Smearing bounds for a quantum plasma of two species

Point charges Z fill space on a rigid background of charge density −3/(4πr_s³), with Coulomb forces, in Hartree units. We bound the ground-state energy per particle, ε, at r_s = 0.05, 0.2, 1 and 10.

Species | Fixed share | Z | Mass | Statistics
A | 0.4 | 4 | 1 | Fermi, four flavours
B | 0.6 | 5 | 4 | Fermi, one flavour

Bounds are rounded outwards (lower ones down, upper ones up) unless marked ≈, and each species' trial energy is rounded up. Gaps come from the printed numbers.

Following Lieb and Narnhofer, smear each charge over a radius R, with a share Q(y) of it within yR. By Newton's theorem that lowers the repulsion, and with the self-energies Z²α/R added the electrostatic energy is positive. Here α = (1 + ∫₀¹Q²/y² dy)/2. The background costs ZβR²/(2r_s³) more, with β = ∫₀¹y² dQ. The best R = r_s∛(Zα/β) bounds the potential energy by −cZ^(5/3)/r_s, where c = (3/2)∛(α²β).

(a) The density ∝ (1 + 4y²)(1 − y²) has Q = (35/38)y³ + (63/38)y⁵ − (30/19)y⁷, so Q²/y² = (1225/1444)y⁴ + (2205/722)y⁶ − (231/1444)y⁸ − (1890/361)y¹⁰ + (900/361)y¹². Then 2α = 1 + 245/1444 + 315/722 − 77/4332 − 1890/3971 + 900/4693 = 201950/154869, and β = 21/38 + 45/38 − 70/57 = 29/57. So ∛(α/β) = 1.086 and c ≤ 0.9004.

(b) The density ∝ (1 − y²)³/y² has Q = (35/16)y − (35/16)y³ + (21/16)y⁵ − (5/16)y⁷, so Q²/y² = 1225/256 − (1225/128)y² + (2695/256)y⁴ − (455/64)y⁶ + (791/256)y⁸ − (105/128)y¹⁰ + (25/256)y¹². Then 2α = 1 + 1225/256 − 1225/384 + 539/256 − 65/64 + 791/2304 − 105/1408 + 25/3328 = 5098/1287, and β = 35/48 − 21/16 + 15/16 − 35/144 = 1/9. So ∛(α/β) = 2.612 and c ≤ 1.1373.

(c) The density ∝ (1 + 5y²)(1 − y²)²/y has Q = (4/3)y² + 2y⁴ − 4y⁶ + (5/3)y⁸, so Q²/y² = (16/9)y² + (16/3)y⁴ − (20/3)y⁶ − (104/9)y⁸ + (68/3)y¹⁰ − (40/3)y¹² + (25/9)y¹⁴. Then 2α = 1 + 16/27 + 16/15 − 20/21 − 104/81 + 68/33 − 40/39 + 5/27 = 666112/405405, and β = 2/3 + 4/3 − 3 + 4/3 = 1/3. So ∛(α/β) = 1.351 and c ≤ 0.9123.

The uniform ball has α = β = 3/5 and c = 9/10, the best of these. Here ⟨Z^(5/3)⟩ = 0.4 × 10.079 + 0.6 × 14.620 = 12.804, which one radius for all would raise to ∛(⟨Z²⟩²⟨Z⟩) = ∛(21.4² × 4.6) = 12.819. Ideal Fermi seas bound the kinetic energy by (0.4 × 0.13662 + 0.6 × 0.11278)/r_s² ≈ 0.12232/r_s². From above, fermions take the best of a Fermi sea, a polarized one and a polarized determinant of Gaussians on a bcc lattice. The species are either mixed but independent, or apart in neutral domains, and the table has each one's energy per particle.

r_s | 0.05 | 0.2 | 1 | 10
ε ≥, uniform balls of one radius | −181.9 | −54.63 | −11.42 | −1.153
ε ≥, (a) | −181.7 | −54.59 | −11.41 | −1.152
ε ≥, (b) | −242.4 | −69.76 | −14.44 | −1.455
ε ≥, (c) | −184.7 | −55.35 | −11.56 | −1.167
ε ≥, uniform balls with R ∝ ∛Z | −181.6 | −54.56 | −11.41 | −1.152
A mixed | 3.1 (sea) | −11.85 (polarized) | −4.57 (crystal) | −0.579 (crystal)
B mixed | −107.0 (crystal) | −41.64 (crystal) | −10.00 (crystal) | −1.093 (crystal)
ε ≤, mixed | −62.9 | −29.72 | −7.82 | −0.887
A apart | 37.2 (sea) | −11.68 (polarized) | −6.03 (crystal) | −0.808 (crystal)
B apart | −112.6 (crystal) | −46.74 (crystal) | −11.41 (crystal) | −1.256 (crystal)
ε ≤, apart | −52.6 | −32.71 | −9.25 | −1.076
best gap/(0.9⟨Z^(5/3)⟩/r_s) | 52% | 38% | 19% | 6.6%